Casimir bounds for a Heisenberg magnet on a graph of twelve sites and 15 bonds

Site i has spin sᵢ and spin vector Sᵢ (ħ = 1). Enclose the lowest eigenvalue E₀ of
  (a) H = S₁·S₂ + S₁·S₃ + 2S₂·S₄ + S₂·S₅ + S₃·S₅ + 2S₃·S₆ + S₄·S₇ + S₅·S₇ + S₅·S₈ + S₆·S₈ + S₇·S₉ + S₈·S₉ + S₉·S₁₀ + S₁₀·S₁₁ + 2S₁₁·S₁₂, with all spins 1
  (b) H = S₁·S₂ + S₁·S₃ + 2S₂·S₄ + S₂·S₅ + S₃·S₅ + 2S₃·S₆ − S₄·S₇ − S₅·S₇ − S₅·S₈ − S₆·S₈ + 2S₇·S₉ + 2S₈·S₉ + S₉·S₁₀ − S₁₀·S₁₁ − S₁₁·S₁₂, with all spins 1/2
  (c) H = 2S₁·S₂ + 2S₁·S₃ + S₂·S₄ + 2S₂·S₅ + 2S₃·S₅ + S₃·S₆ + S₄·S₇ + 3S₅·S₇ + 3S₅·S₈ + S₆·S₈ + S₇·S₉ + S₈·S₉ + S₉·S₁₀ + 3S₁₀·S₁₁ + 2S₁₁·S₁₂, with all spins 1

Bounds are rounded outwards (lower ones down, upper ones up). Percentages come from the rounded numbers as printed.

(a) Giving each term its own lowest eigenvalue, E₀ ≥ −36. Larger blocks can do better, and the addition of angular momenta solves some of them.

If the spins of two groups of sites add up to p ≥ q, the scalar product of their spin vectors is at least −q(p + 1). Allowing stars (a site with some of its neighbours), write H as the sum of the left sides in
  S₁₁·S₁₂ ≥ −1·2 = −2
  S₂·(S₁ + S₄) ≥ −1·3 = −3
  S₃·(S₁ + S₆) ≥ −3
  S₄·(S₂ + S₇) ≥ −3
  S₅·(S₂ + S₃ + S₇ + S₈) ≥ −1·5 = −5
  S₆·(S₃ + S₈) ≥ −3
  S₉·(S₇ + S₈ + S₁₀) ≥ −1·4 = −4
  S₁₁·(S₁₀ + S₁₂) ≥ −3
The shared terms add up: 1 + 1 = 2 for S₁₁·S₁₂, S₂·S₄, S₃·S₆. So E₀ ≥ −26. Allowing bipartite blocks (two groups with every bond between them) gains nothing.

For an upper bound, take the state with
  S₁ + S₄ + S₅ + S₆ (spin 4) and S₂ + S₃ (spin 2) coupled to spin 2 down, with scalar product −10 and ⟨S₁ᶻ⟩ = ⟨S₄ᶻ⟩ = ⟨S₅ᶻ⟩ = ⟨S₆ᶻ⟩ = −5/6, ⟨S₂ᶻ⟩ = ⟨S₃ᶻ⟩ = 2/3
  S₉ and S₇ + S₈ + S₁₀ (spin 3) coupled to spin 2 up, with scalar product −4 and ⟨S₇ᶻ⟩ = ⟨S₈ᶻ⟩ = ⟨S₁₀ᶻ⟩ = 8/9, ⟨S₉ᶻ⟩ = −2/3
  the singlet S₁₁·S₁₂ = −2
In a group of sites at its largest spin p, Sᵢ acts as sᵢ/p times the group's spin, and an inner bond gives sᵢsⱼ. The moments follow from a rule: if spins p and q are coupled to total spin S with Sᶻ = S, the first has the mean z component [S(S+1) + p(p+1) − q(q+1)]/(2S + 2). A bond between separate factors of the state gives ⟨Sᵢᶻ⟩⟨Sⱼᶻ⟩. This gives ⟨H⟩ = −5/4 − 5/4 + 2·(−5/4) − 5/4 − 5/4 + 2·(−5/4) + (−5/6)·(8/9) + (−5/6)·(8/9) + (−5/6)·(8/9) + (−5/6)·(8/9) − 4/3 − 4/3 − 4/3 + 2·(−2) = −566/27 ≤ −20.9629.

Hence −26 ≤ E₀ ≤ −20.9629, a gap of 24% of the trial energy's depth below the spectrum's mean (at 0).

(b) Term by term, E₀ ≥ −45/4.

Allowing stars, write H as the sum of the left sides in
  −S₄·S₇ ≥ −1/4
  −S₅·S₇ ≥ −1/4
  −S₅·S₈ ≥ −1/4
  −S₆·S₈ ≥ −1/4
  −S₁₀·S₁₁ ≥ −1/4
  −S₁₁·S₁₂ ≥ −1/4
  S₂·S₄ ≥ −(1/2)·(3/2) = −3/4
  S₃·S₆ ≥ −3/4
  S₂·(S₁ + S₄ + S₅) ≥ −(1/2)·(5/2) = −5/4
  S₃·(S₁ + S₅ + S₆) ≥ −5/4
  S₉·(S₇ + S₈) ≥ −(1/2)·2 = −1
  S₉·(S₇ + S₈ + S₁₀) ≥ −5/4
Here 1 + 1 = 2 for S₂·S₄, S₃·S₆, S₇·S₉, S₈·S₉. So E₀ ≥ −31/4 = −7.75. Allowing bipartite blocks gains nothing.

For an upper bound, take the state with
  S₃ and S₁ + S₅ + S₆ (spin 3/2) coupled to spin 1 up, with scalar product −5/4 and ⟨S₁ᶻ⟩ = ⟨S₅ᶻ⟩ = ⟨S₆ᶻ⟩ = 5/12, ⟨S₃ᶻ⟩ = −1/4
  S₇ + S₈ + S₁₀ (spin 3/2) and S₉ coupled to spin 1 up, with scalar product −5/4 and ⟨S₇ᶻ⟩ = ⟨S₈ᶻ⟩ = ⟨S₁₀ᶻ⟩ = 5/12, ⟨S₉ᶻ⟩ = −1/4
  the singlet S₂·S₄ = −3/4
  S₁₁ᶻ = S₁₂ᶻ = 1/2
This gives ⟨H⟩ = −5/12 + 2·(−3/4) − 5/12 + 2·(−5/12) − (5/12)·(5/12) − (5/12)·(5/12) − (5/12)·(5/12) + 2·(−5/12) + 2·(−5/12) − 5/12 − (5/12)·(1/2) − (1/2)·(1/2) = −299/48 ≤ −6.2291.

Hence −7.75 ≤ E₀ ≤ −6.2291, a gap of 24% of the trial energy's depth below the spectrum's mean (at 0). Numerically (uncertified) E₀ ≈ −6.8602, so the lower bound has 59% of the slack.

(c) Term by term, E₀ ≥ −52.

Allowing stars, write H as the sum of the left sides in
  S₁·(S₂ + S₃) ≥ −1·3 = −3
  S₂·(S₁ + S₄) ≥ −3
  S₃·(S₁ + S₆) ≥ −3
  2S₅·(S₂ + S₃ + S₇ + S₈) ≥ −2·1·5 = −10
  S₇·(S₄ + S₅ + S₉) ≥ −1·4 = −4
  S₈·(S₅ + S₆ + S₉) ≥ −4
  S₁₀·(S₉ + S₁₁) ≥ −3
  2S₁₁·(S₁₀ + S₁₂) ≥ −2·1·3 = −6
Here 1 + 1 = 2 for S₁·S₂, S₁·S₃; 2 + 1 = 3 for S₅·S₇, S₅·S₈; 1 + 2 = 3 for S₁₀·S₁₁. So E₀ ≥ −36. Allowing bipartite blocks gains nothing.

For an upper bound, take the state with
  S₁₀ + S₁₂ (spin 2) and S₁₁ coupled to spin 1 up, with scalar product −3 and ⟨S₁₀ᶻ⟩ = ⟨S₁₂ᶻ⟩ = 3/4, ⟨S₁₁ᶻ⟩ = −1/2
  S₂ + S₃ + S₇ + S₈ (spin 4) and S₁ + S₄ + S₅ + S₆ + S₉ (spin 5) coupled to spin 1 down, with scalar product −24 and ⟨S₁ᶻ⟩ = ⟨S₄ᶻ⟩ = ⟨S₅ᶻ⟩ = ⟨S₆ᶻ⟩ = ⟨S₉ᶻ⟩ = −3/5, ⟨S₂ᶻ⟩ = ⟨S₃ᶻ⟩ = ⟨S₇ᶻ⟩ = ⟨S₈ᶻ⟩ = 1/2
This gives ⟨H⟩ = 2·(−6/5) + 2·(−6/5) − 6/5 + 2·(−6/5) + 2·(−6/5) − 6/5 − 6/5 + 3·(−6/5) + 3·(−6/5) − 6/5 − 6/5 − 6/5 + (−3/5)·(3/4) + 3·(−3/2) + 2·(−3/2) = −31.95.

Hence −36 ≤ E₀ ≤ −31.95, a gap of 13% of the trial energy's depth below the spectrum's mean (at 0).